Casimir inequalities for a spin-(½, 3/2) Heisenberg strip with two sites, two triangles and three squares per cell

Each cell n ∈ ℤ has spins aₙ and bₙ of lengths ½ and 3/2 (ħ = 1), and

H = Σₙ [−2 (aₙ·bₙ + bₙ·aₙ₊₁) + 3 (aₙ·bₙ₊₁ + bₙ·aₙ₊₂ + aₙ·aₙ₊₂)].

Bound the ground-state energy per cell, e, in exact rationals by adding angular momenta.

Bounds and percentage ranges are rounded outwards (lower ends down, upper ends up), but a fraction's decimal after ≈ is rounded to the nearest. The gap and percentages come from the printed bounds.

Averaged over n, let x = ⟨aₙ·bₙ + bₙ·aₙ₊₁⟩/2, y = ⟨aₙ·bₙ₊₁ + bₙ·aₙ₊₂⟩/2 and z = ⟨aₙ·aₙ₊₂⟩, so that e = −4x + 6y + 3z. A block here is two groups of spins, with one coupling inside each and one between them. The pairs in a group of total length A add up to [A(A + 1) − Σs(s + 1)]/2, and groups of lengths A ≥ B have a scalar product in [−B(A + 1), AB]. A block's lowest level, averaged over its images under the lattice's symmetries, is a linear inequality on the means, and a linear program combines these.

Single bonds give x ≤ 3/4, y ≥ −5/4 and z ≥ −3/4, so e ≥ −3 − 15/2 − 9/4 = −51/4 = −12.75.

Blocks of three spins:
- a₃·(b₁ + b₄) ≥ −½×(3 + 1), so y ≥ −1 (the last optimum had −5/4).
- a₃·(a₁ + a₅) ≥ −½×(1 + 1), so z ≥ −1/2 (was −3/4).
Then e = −4x + 6y + 3z ≥ −3 − 6 − 3/2 = −21/2 = −10.5. An optimal point is x = 3/4, y = −1, z = −1/2.

Blocks of four spins:
- With a₁ + a₂ and b₁ + a₃ of lengths (0, 1), (0, 2), (1, 1) or (1, 2), −2 (a₁ + a₂)·(b₁ + a₃) + 2 a₁·a₂ + b₁·a₃ is at least 0 − 3/2 − 5/4 = −11/4, 0 − 3/2 + 3/4 = −3/4, −2 + 1/2 − 5/4 = −11/4 or −4 + 1/2 + 3/4 = −11/4, so −4x + y − 2z ≥ −11/4 (was −3).
- a₃·(a₁ + b₁ + b₄) ≥ −½×(7/2 + 1), so 2y + z ≥ −9/4 (was −5/2).
- a₃·(a₁ + b₁ + a₅) ≥ −½×(5/2 + 1), so y + 2z ≥ −7/4 (was −2).
Then e = (−4x + y − 2z) + (5/3)(2y + z) + (5/3)(y + 2z) ≥ −11/4 − 15/4 − 35/12 = −113/12 ≈ −9.4167. An optimal point is x = 2/3, y = −11/12, z = −5/12.

Blocks of five spins:
- a₃·(a₁ + b₁ + b₄ + a₅) ≥ −½×(4 + 1), so y + z ≥ −5/4 (was −4/3).
Then e = (−4x + y − 2z) + 5(y + z) ≥ −11/4 − 25/4 = −9. An optimal point is x = 9/16, y = −1, z = −1/4. Such blocks of six gain nothing in x, y and z alone.

Bring in the uncoupled p = ⟨aₙ·aₙ₊₁⟩, q = ⟨bₙ·bₙ₊₃⟩ and r = ⟨aₙ·bₙ₊₃ + bₙ·aₙ₊₄⟩/2, which must cancel in the end:
- With a₁ + b₁ + b₄ of length ½, 3/2, 5/2 or 7/2, 7 a₃·(a₁ + b₁ + b₄) + a₁·b₁ + a₁·b₄ + b₁·b₄ is at least −21/4 − 15/4 = −9, −35/4 − 9/4 = −11, −49/4 + 1/4 = −12 or −63/4 + 15/4 = −12, so x + 14y + 7z + q + r ≥ −12.
- With a₁ + b₂ of length 1 or 2, −4 a₂·(a₁ + b₂) + a₁·b₂ is at least −2 − 5/4 = −13/4 or −4 + 3/4 = −13/4, so −4x + y − 4p ≥ −13/4.
- With a₁ + a₂ of length 0 or 1, −2 b₁·(a₁ + a₂) + 3 a₁·a₂ is at least 0 − 9/4 = −9/4 or −3 + 3/4 = −9/4, so −4x + 3p ≥ −9/4.
- With a₁ + b₁ of length 1 or 2, −4 b₄·(a₁ + b₁) + 3 a₁·b₁ is at least −6 − 15/4 = −39/4 or −12 + 9/4 = −39/4, so 3x − 4q − 4r ≥ −39/4.
Then e = (288/805)(x + 14y + 7z + q + r) + (57/115)(−4x + y − 4p) + (76/115)(−4x + 3p) + (72/805)(3x − 4q − 4r) + (57/115)(y + z) ≥ −3456/805 − 741/460 − 171/115 − 702/805 − 57/92 = −2043/230 ≈ −8.8826. An optimal point is x = 261/460, y = −439/460, z = −34/115, p = 3/460, q = 9/4, r = 141/230.

Bring in the uncoupled t = ⟨aₙ·bₙ₊₂ + bₙ·aₙ₊₃⟩/2, which must cancel in the end:
- With a₁ + a₃ and a₂ + b₃ of lengths (0, 1), (0, 2), (1, 1) or (1, 2), −2 (a₁ + a₃)·(a₂ + b₃) + 2 a₁·a₃ + a₂·b₃ is at least 0 − 3/2 − 5/4 = −11/4, 0 − 3/2 + 3/4 = −3/4, −2 + 1/2 − 5/4 = −11/4 or −4 + 1/2 + 3/4 = −11/4, so −2x + y + 2z − 4p − 2t ≥ −11/4.
- With a₁ + b₁ and a₂ + b₄ of lengths (1, 1), (1, 2), (2, 1) or (2, 2), −2 (a₁ + b₁)·(a₂ + b₄) + a₁·b₁ + 2 a₂·b₄ is at least −2 − 5/4 − 5/2 = −23/4, −4 − 5/4 + 3/2 = −15/4, −4 + 3/4 − 5/2 = −23/4 or −8 + 3/4 + 3/2 = −23/4, so −x − 2p − 2q − 2r + 2t ≥ −23/4.
Then e = (141/1826)(−4x + y − 2z) + (180/913)(−2x + y + 2z − 4p − 2t) + (360/913)(x + 14y + 7z + q + r) + (375/1826)(−4x + y − 4p) + (610/913)(−4x + 3p) + (180/913)(−x − 2p − 2q − 2r + 2t) ≥ −141/664 − 45/83 − 4320/913 − 4875/7304 − 2745/1826 − 1035/913 = −32103/3652 ≈ −8.7905. An optimal point is x = 2067/3652, y = −3533/3652, z = −879/3652, p = 17/3652, q = 7041/3652, r = 2683/3652, t = 25/332.

All two-group blocks of up to six among nine consecutive spins (ordered a₁, b₁, a₂, …), with 12 unknowns, give e ≥ −8.6833 from 11 inequalities, a separate certificate that is not printed. The uncoupled p, q, r and t were picked with hindsight, by trying subsets of the means in this program's certificate.

From above, take products of blocks in which two groups at full length are coupled to their least total spin. The projection theorem gives the moments, and a bond between blocks has their product. Periods of 1, 2, 3 and 4 cells were searched.
- Single spins, repeated every three cells: point a₁, b₁, a₂ up and b₂, a₃, b₃ down. Then x = (4×3/4 − 2×3/4)/6 = 1/4, y = −3/4 and z = (−2×1/4 + 1/4)/3 = −1/12, so e ≤ −23/4 = −5.75.
- Pairs, repeated every three cells: couple b₁ with a₃ to total spin 1, pointing up, so that ⟨b₁·a₃⟩ = −5/4, ⟨bᶻ₁⟩ = 5/4 and ⟨aᶻ₃⟩ = −1/4; point a₁, b₃ up and a₂, b₂ down. Then x = (5/8 + 2×3/4 − 3/8 − 5/8 + 3/8)/6 = 1/4, y = (−4×3/4 − 5/16 − 5/4)/6 = −73/96 and z = (−1/8 − 1/4 + 1/8)/3 = −1/12, so e ≤ −93/16 = −5.8125.
- Up to four spins, repeated every three cells: couple b₂ + a₃ (spin 2) with a₁ to total spin 3/2, pointing up, so that ⟨a₁·b₂⟩ = −9/8, ⟨a₁·a₃⟩ = −3/8, ⟨bᶻ₂⟩ = 27/20, ⟨aᶻ₃⟩ = 9/20 and ⟨aᶻ₁⟩ = −3/10; point b₃ up and b₁, a₂ down. Then x = (9/20 − 27/40 + 27/40 + 2×3/4 − 9/20)/6 = 1/4, y = (−9/8 − 2×3/4 − 2×27/40 − 81/200)/6 = −73/100 and z = (−3/8 + 3/20 − 9/40)/3 = −3/20, so e ≤ −583/100 = −5.83.

Numerically, weighted clusters of 9 spins certify e ≥ −8.082 (2 s for the best cluster tried), and a matrix-product state of bond dimension 32 certifies e ≤ −7.627 (1 s). The gap between the rational bounds −8.6833 (from all two-group blocks) and −583/100 is 2.85, about 37% of |e| ≈ 7.627. By the numerical bounds, the rational lower bound's own error is 21 to 38% of that gap.

The matrix-product state has x = 0.394, y = −0.920, z = −0.177, p = −0.089, q = 1.872, r = 0.461 and t = 0.148 (uncertified). Its excess over −32103/3652, which includes its own error, is the sum of each inequality's slack times its multiplier:

inequality | slack | multiplier | product
−4x + y − 2z ≥ −11/4 | 0.608 | 141/1826 | 0.047
−2x + y + 2z − 4p − 2t ≥ −11/4 | 0.748 | 180/913 | 0.147
x + 14y + 7z + q + r ≥ −12 | 0.608 | 360/913 | 0.240
−4x + y − 4p ≥ −13/4 | 1.110 | 375/1826 | 0.228
−4x + 3p ≥ −9/4 | 0.407 | 610/913 | 0.272
−x − 2p − 2q − 2r + 2t ≥ −23/4 | 1.164 | 180/913 | 0.229

These products, from the rounded means, add up to 1.163.

With coupling J on the y and z bonds, e = −4x + 2Jy + Jz. Leaving out the uncoupled pairs, the inequalities above give:

J | optimal x, y, z | e ≥
0 to 3 | 3/4, −3/4, −1/2 | −3 − 2J
3 to 8 | 9/16, −1, −1/4 | −9/4 − (9/4)J